Intermediate Hamiltonians for the Pöschl–Teller well

In the continuum in three dimensions, H = −∇² + V(r) (ħ = 1, mass ½), with V(r) = −20 sech²(r). Bound the lowest level E with ℓ = 0 and with ℓ = 1, by splitting off a solvable Coulomb Hamiltonian H₀ and projecting the rest on N functions. Errors, in brackets, are relative to the binding energy.

Bounds are rounded outwards (lower ones down, upper ones up), and the Sturmians' κ and Z in the safe direction. Errors come from the printed numbers.

Write H = H₀ + W with W > 0. By Cauchy–Schwarz, W ≥ Σ|i⟩(B⁻¹)ᵢⱼ⟨j| for any N functions, where Bᵢⱼ = ⟨i|1/W|j⟩. Bazley takes H₀'s lowest eigenstates, so the levels are bounded below by those of an N×N matrix, but capped at the first level of H₀ that is left out. Ritz's upper bound uses ⟨i|W|j⟩ in place of B⁻¹. Integrals and eigenvalues are enclosed in interval arithmetic, and errors are measured from the middle of a validated node count's interval. The tables give that matrix's lowest eigenvalue, the cap, and the resulting bounds.

For ℓ = 0, −9.0000001 < E < −8.9999999, and the next level is between −1.001 and −0.999. The base potential −9.5/r leaves W = 9.5/r − 20 sech²(r). H₀'s levels begin −361/16, −361/64 and −361/144, and its first two reduced radial functions are r e^(−19r/4) and (1 − 19r/8)r e^(−19r/8). In the first, ⟨1/W⟩ ≈ 0.175234, whose inverse 5.70666 replaces ⟨W⟩ ≈ 27.3366. For N = 2, with normalized functions, B ≈ [[0.1752339, −0.1597005], [−0.1597005, 0.6110431]] and B⁻¹ ≈ [[7.49092, 1.95780], [1.95780, 2.14823]].
N | matrix's lowest | cap | lower | Ritz | lower, next level
1 | −16.856 | −361/64 | −16.86 (87%) | 4.8 (153%) | −5.65 (465%)
2 | −15.394 | −361/144 | −15.40 (71%) | −6.63 (26%) | −3.18 (218%)
3 | −15.085 | −361/256 | −15.09 (68%) | −7.03 (22%) | −3.17 (217%)
4 | −14.962 | −0.9025 | −14.97 (66%) | −7.17 (20%) | −3.17 (217%)
6 | −14.864 | −361/784 | −14.87 (65%) | −7.27 (19%) | −3.17 (217%)

The deeper base −42/r, tuned for N = 6, has the levels −441, −441/4 and −49. In its lowest state, ⟨1/W⟩ ≈ 0.00178099, whose inverse 561.485 replaces ⟨W⟩ ≈ 862.135. For N = 2, with normalized functions, B ≈ [[0.00178099, −0.000714196], [−0.000714196, 0.00789843]] and B⁻¹ ≈ [[582.611, 52.6812], [52.6812, 131.371]].
N | matrix's lowest | cap | lower | Ritz | lower, next level
1 | 120.5 | −441/4 | −111 (1130%) | 422 (4790%) | −111 (11000%)
2 | 1.34 | −49 | −49.0 (444%) | 9.3 (203%) | −49.0 (4800%)
3 | −8.724 | −441/16 | −27.6 (207%) | −8.09 (10%) | −27.6 (2660%)
4 | −9.113 | −17.64 | −17.64 (96%) | −8.923 (0.86%) | −17.7 (1670%)
6 | −9.113 | −9 | −9.12 (1.3%) | −8.926 (0.82%) | −9.00 (800%)
The cap sets the lower bound on E at N = 1, 2, 3 and 4.

Bound Coulomb states are not complete, but the Sturmians Sₙ, which are r e^(−κr) times Laguerre polynomials orthonormal in the weight 1/r, are. With a base −Z/r, they make H₀ + κ² diagonal, with entries 2κ(n + 1) − Z for n = 0, 1, …. Projecting W on Sₙ/r then proves E ≥ −κ² if that diagonal plus B⁻¹ is positive, and no omitted entry is negative. Any Z ≥ 9 keeps W positive, and Z is taken about as large as the omitted entries allow. The Ritz column uses its own κ, at which −κ² is its result. For N = 1, κ = 3.033 and Z = 12.1 give the entries −6.034 and 0.032, and B⁻¹ ≈ 6.03480 lifts the first to 0.00080. For N = 2, κ = 3.004 and Z = 18 give the entries −11.992, −5.984 and 0.024. Then B ≈ [[0.080832055, −0.014140307], [−0.014140307, 0.088896762]], and the sum [[0.7334252, 2.024162], [2.024162, 5.586976]] has determinant 0.00040.
N | κ | Z | lower | Sturmian Ritz | time
1 | 3.033 | 12.1 | −9.20 (2.2%) | −7.39 (18%) | 70 ms
2 | 3.004 | 18 | −9.025 (0.28%) | −8.85 (1.7%) | 0.2 s
3 | 3.0011 | 24 | −9.0067 (0.074%) | −8.970 (0.33%) | 0.5 s
4 | 3.00013 | 30 | −9.00079 (0.0088%) | −8.982 (0.20%) | 0.6 s
6 | 3.000012 | 42 | −9.000073 (0.00081%) | −8.99972 (0.0031%) | 1.1 s
From below, two Sturmians beat the best result with six bound states.

For ℓ = 1, −3.45909 < E < −3.45908. With the base −9.5/r, H₀'s levels begin −361/64, −361/144 and −361/256, and its first two reduced radial functions are r²e^(−19r/8) and (1 − 19r/24)r²e^(−19r/12). In the first, ⟨1/W⟩ ≈ 0.698031, whose inverse 1.43260 replaces ⟨W⟩ ≈ 2.42034. For N = 2, with normalized functions, B ≈ [[0.6980306, 0.1271298], [0.1271298, 0.3904523]] and B⁻¹ ≈ [[1.52291, −0.495854], [−0.495854, 2.72258]].
N | matrix's lowest | cap | lower | Ritz
1 | −4.208 | −361/144 | −4.21 (22%) | −3.22 (6.9%)
2 | −4.174 | −361/256 | −4.18 (21%) | −3.22 (6.9%)
3 | −4.162 | −0.9025 | −4.17 (21%) | −3.22 (6.9%)
4 | −4.157 | −361/576 | −4.16 (20%) | −3.22 (6.9%)
6 | −4.152 | −361/1024 | −4.16 (20%) | −3.22 (6.9%)

The deeper base −26/r, tuned for N = 6, has the levels −42.25, −169/9 and −169/16. In its lowest state, ⟨1/W⟩ ≈ 0.02032017, whose inverse 49.2122 replaces ⟨W⟩ ≈ 67.4380. For N = 2, with normalized functions, B ≈ [[0.02032017, −0.008364241], [−0.008364241, 0.05195652]] and B⁻¹ ≈ [[52.7047, 8.48468], [8.48468, 20.6128]].
N | matrix's lowest | cap | lower | Ritz
1 | 6.96 | −169/9 | −18.8 (443%) | 25.2 (829%)
2 | −3.3717 | −169/16 | −10.57 (206%) | −3.25 (6.0%)
3 | −3.46491 | −6.76 | −6.76 (95%) | −3.449 (0.29%)
4 | −3.46530 | −169/36 | −4.70 (36%) | −3.4511 (0.23%)
6 | −3.46538 | −169/64 | −3.4654 (0.18%) | −3.4526 (0.19%)
The cap sets the lower bound on E at N = 1, 2, 3 and 4.

With Sturmians, the entries are 2κ(n + 2) − Z. For N = 1, κ = 1.931 and Z = 11.5 give the entries −3.776 and 0.086, and B⁻¹ ≈ 3.77727 lifts the first to 0.0013. For N = 2, κ = 1.884 and Z = 15 give the entries −7.464, −3.696 and 0.072. Then B ≈ [[0.13183543, 0.019000179], [0.019000179, 0.10053239]], and the sum [[0.333607, −1.47371], [−1.47371, 6.52957]] has determinant 0.0065.
N | κ | Z | lower | Sturmian Ritz | time
1 | 1.931 | 11.5 | −3.73 (7.8%) | −2.52 (27%) | 0.1 s
2 | 1.884 | 15 | −3.550 (2.6%) | −3.30 (4.6%) | 0.3 s
3 | 1.8662 | 18.6 | −3.483 (0.69%) | −3.31 (4.3%) | 0.5 s
4 | 1.8615 | 22 | −3.4652 (0.18%) | −3.392 (1.9%) | 0.7 s
6 | 1.86013 | 29 | −3.4601 (0.029%) | −3.4562 (0.083%) | 1.0 s
From below, four Sturmians beat the best result with six bound states.